Testing second-order perturbation theory for a sextic potential in three dimensions

(a) A particle in three dimensions has H = −∇² + V with V = r⁶/8 − r⁴/2 + r² (ħ²/2m = 1). E₀ is its lowest energy. Let C be the energy through second order in P = r⁶/8 − r⁴/2. First order is too high and the second-order term is negative, which suggests E₀ ≥ C. Prove or refute this.
(b) E₀ is its lowest energy with angular momentum ℓ = 1. The rest is as in (a).

Bounds are rounded outwards (lower ones down, upper ones up), and in the proof C is rounded towards E₀. Gaps and percentages come from the rounded numbers as printed.

(a) The ground state has no node, so work among radial states. Here ∇²ψ = ψ″ + 2ψ′/r, with weight r².

Without P the state is φ = e^(−r²/2), at energy 3. Averaging over the normalized φ², ⟨rⁿ⁺²⟩/⟨rⁿ⟩ = (n + 3)/2, so ⟨r²⟩ = 3/2, ⟨r⁴⟩ = 15/4, ⟨r⁶⟩ = 105/8, ⟨r⁸⟩ = 945/16, ⟨r¹⁰⟩ = 10395/32 and ⟨r¹²⟩ = 135135/64. Then the first order is ⟨r⁶/8 − r⁴/2⟩ = 105/64 − 15/8 = −15/64. The correction gφ solves −∇²g + 2rg′ = −r⁶/8 + r⁴/2 − 15/64, and matching powers gives g = −r⁶/96 + r⁴/128 + 5r²/128. The second order is
  ⟨g(P + 15/64)⟩ = ⟨−r¹²/768 + 19r¹⁰/3072 + r⁸/1024 − 45r⁶/2048 + 15r⁴/8192 + 75r²/8192⟩ = −45045/16384 + 65835/32768 + 945/16384 − 4725/16384 + 225/32768 + 225/16384 = −7785/8192
so C = 3 − 15/64 − 7785/8192 = 14871/8192 < 1.82.

For real W(r), integrating ‖ψ′ + Wψ‖² by parts gives H = A†A + U, with A = d/dr + W and U = V + div W − W², where div W = W′ + 2W/r (it is enough to treat ψ that vanish near r = 0). As A†A ≥ 0, E₀ ≥ inf U, and a number lies under U if the difference can be written with no negative term. With W = ar, U = r⁶/8 − r⁴/2 + (1 − a²)r² + 3a, and inf U is largest near a = 0.729. For W = 2r/3,
  div W = 2 and W² = 4r²/9
  U = r⁶/8 − r⁴/2 + 5r²/9 + 2
  U − 2 = r⁶/8 − r⁴/2 + 5r²/9 = (1/8)r²(r² − 2)² + r²/18 ≥ 0
so E₀ ≥ 2. That exceeds C, so the claim is true here.

Upper bound. The mean energy of any trial state is at least E₀. The state ψ = e^(−ar²/2) has ⟨rⁿ⁺²⟩/⟨rⁿ⟩ = (n + 3)/(2a), and kinetic energy 3a/2. So ⟨H⟩ = 3a/2 + 105/(64a³) − 15/(8a²) + 3/(2a), which has a minimum near a = 1.15, and a = 5/4 gives E₀ ≤ 15/8 + 21/25 − 6/5 + 6/5 = 543/200 < 2.72.

A more flexible state does better. Take ψ = (1 + 3r²/8)φ with φ = e^(−3r²/4), so that ψ′/φ = −9r³/16 − 3r/4. Averaging over the normalized φ², ⟨rⁿ⁺²⟩/⟨rⁿ⟩ = (n + 3)/3, so ⟨r²⟩ = 1, ⟨r⁴⟩ = 5/3, ⟨r⁶⟩ = 35/9, ⟨r⁸⟩ = 35/3 and ⟨r¹⁰⟩ = 385/9. Then
  norm = ⟨9r⁴/64 + 3r²/4 + 1⟩ = 15/64 + 3/4 + 1 = 127/64
  kinetic = ⟨81r⁶/256 + 27r⁴/32 + 9r²/16⟩ = 315/256 + 45/32 + 9/16 = 819/256
  potential = ⟨9r¹⁰/512 + 3r⁸/128 − 7r⁶/64 + r⁴/4 + r²⟩ = 385/512 + 35/128 − 245/576 + 5/12 + 1 = 9293/4608
and E₀ ≤ (819/256 + 9293/4608)/(127/64) = 24035/9144 < 2.63.

So 2.00 ≤ E₀ ≤ 2.63, a gap of 24% of the zero-point energy. Numerically (uncertified) E₀ ≈ 2.590. On the same scale the lower bound misses it by 23%, and the upper bounds 2.72 and 2.63 by 5.0% and 1.5%. C ≈ 1.815 lies below the numerical E₀ by 30% of that scale.

(b) Writing ψ = rYf(r), with Y a spherical harmonic, makes f a radial function in 5 dimensions, with ∇²f = f″ + 4f′/r and weight r⁴.

Without P the state is φ = e^(−r²/2), at energy 5. Averaging over the normalized φ², ⟨rⁿ⁺²⟩/⟨rⁿ⟩ = (n + 5)/2, so ⟨r²⟩ = 5/2, ⟨r⁴⟩ = 35/4, ⟨r⁶⟩ = 315/8, ⟨r⁸⟩ = 3465/16, ⟨r¹⁰⟩ = 45045/32 and ⟨r¹²⟩ = 675675/64. Then the first order is ⟨r⁶/8 − r⁴/2⟩ = 315/64 − 35/8 = 35/64. The correction gφ solves −∇²g + 2rg′ = −r⁶/8 + r⁴/2 + 35/64, and matching powers gives g = −r⁶/96 − r⁴/128 − 7r²/128. The second order is
  ⟨g(P − 35/64)⟩ = ⟨−r¹²/768 + 13r¹⁰/3072 − 3r⁸/1024 + 203r⁶/6144 + 35r⁴/8192 + 245r²/8192⟩ = −225225/16384 + 195195/32768 − 10395/16384 + 21315/16384 + 1225/32768 + 1225/16384 = −57435/8192
so C = 5 + 35/64 − 57435/8192 = −11995/8192 < −1.46.

For real W(r), integrating ‖f′ + Wf‖² by parts gives H = A†A + U, with A = d/dr + W and U = V + div W − W², where div W = W′ + 4W/r (it is enough to treat f that vanish near r = 0). With W = ar, U = r⁶/8 − r⁴/2 + (1 − a²)r² + 5a, and inf U is largest near a = 0.965. For W = r,
  div W = 5 and W² = r²
  U = r⁶/8 − r⁴/2 + 5
  U − 19/5 = r⁶/8 − r⁴/2 + 6/5 = (r² − 8/3)²(r²/8 + 1/6) + 2/135 ≥ 0
so E₀ ≥ 19/5 = 3.8. That exceeds C, so the claim is true here.

Upper bound. The state f = e^(−ar²/2) has ⟨rⁿ⁺²⟩/⟨rⁿ⟩ = (n + 5)/(2a), and kinetic energy 5a/2. So ⟨H⟩ = 5a/2 + 315/(64a³) − 35/(8a²) + 5/(2a), which has a minimum near a = 1.32, and a = 4/3 gives E₀ ≤ 10/3 + 8505/4096 − 315/128 + 15/8 = 59275/12288 < 4.83.

A more flexible state does better. Take f = (1 + r²/2)φ with φ = e^(−7r²/8), so that f′/φ = −7r³/8 − 3r/4. Averaging over the normalized φ², ⟨rⁿ⁺²⟩/⟨rⁿ⟩ = 2(n + 5)/7, so ⟨r²⟩ = 10/7, ⟨r⁴⟩ = 20/7, ⟨r⁶⟩ = 360/49 and ⟨r¹⁰⟩ = 205920/2401. Then
  norm = ⟨r⁴/4 + r² + 1⟩ = 5/7 + 10/7 + 1 = 22/7
  kinetic = ⟨49r⁶/64 + 21r⁴/16 + 9r²/16⟩ = 45/8 + 15/4 + 45/56 = 285/28
  potential = ⟨r¹⁰/32 − r⁶/8 + r⁴/2 + r²⟩ = 6435/2401 − 45/49 + 10/7 + 10/7 = 11090/2401
and E₀ ≤ (285/28 + 11090/2401)/(22/7) < 4.71.

So 3.80 ≤ E₀ ≤ 4.71, a gap of 20% of the height above the bottom of the well. Numerically (uncertified) E₀ ≈ 4.646. On the same scale the lower bound misses it by 18%, and the upper bounds 4.83 and 4.71 by 4.0% and 1.4%. C ≈ −1.464 lies below the numerical E₀ by 132% of that scale.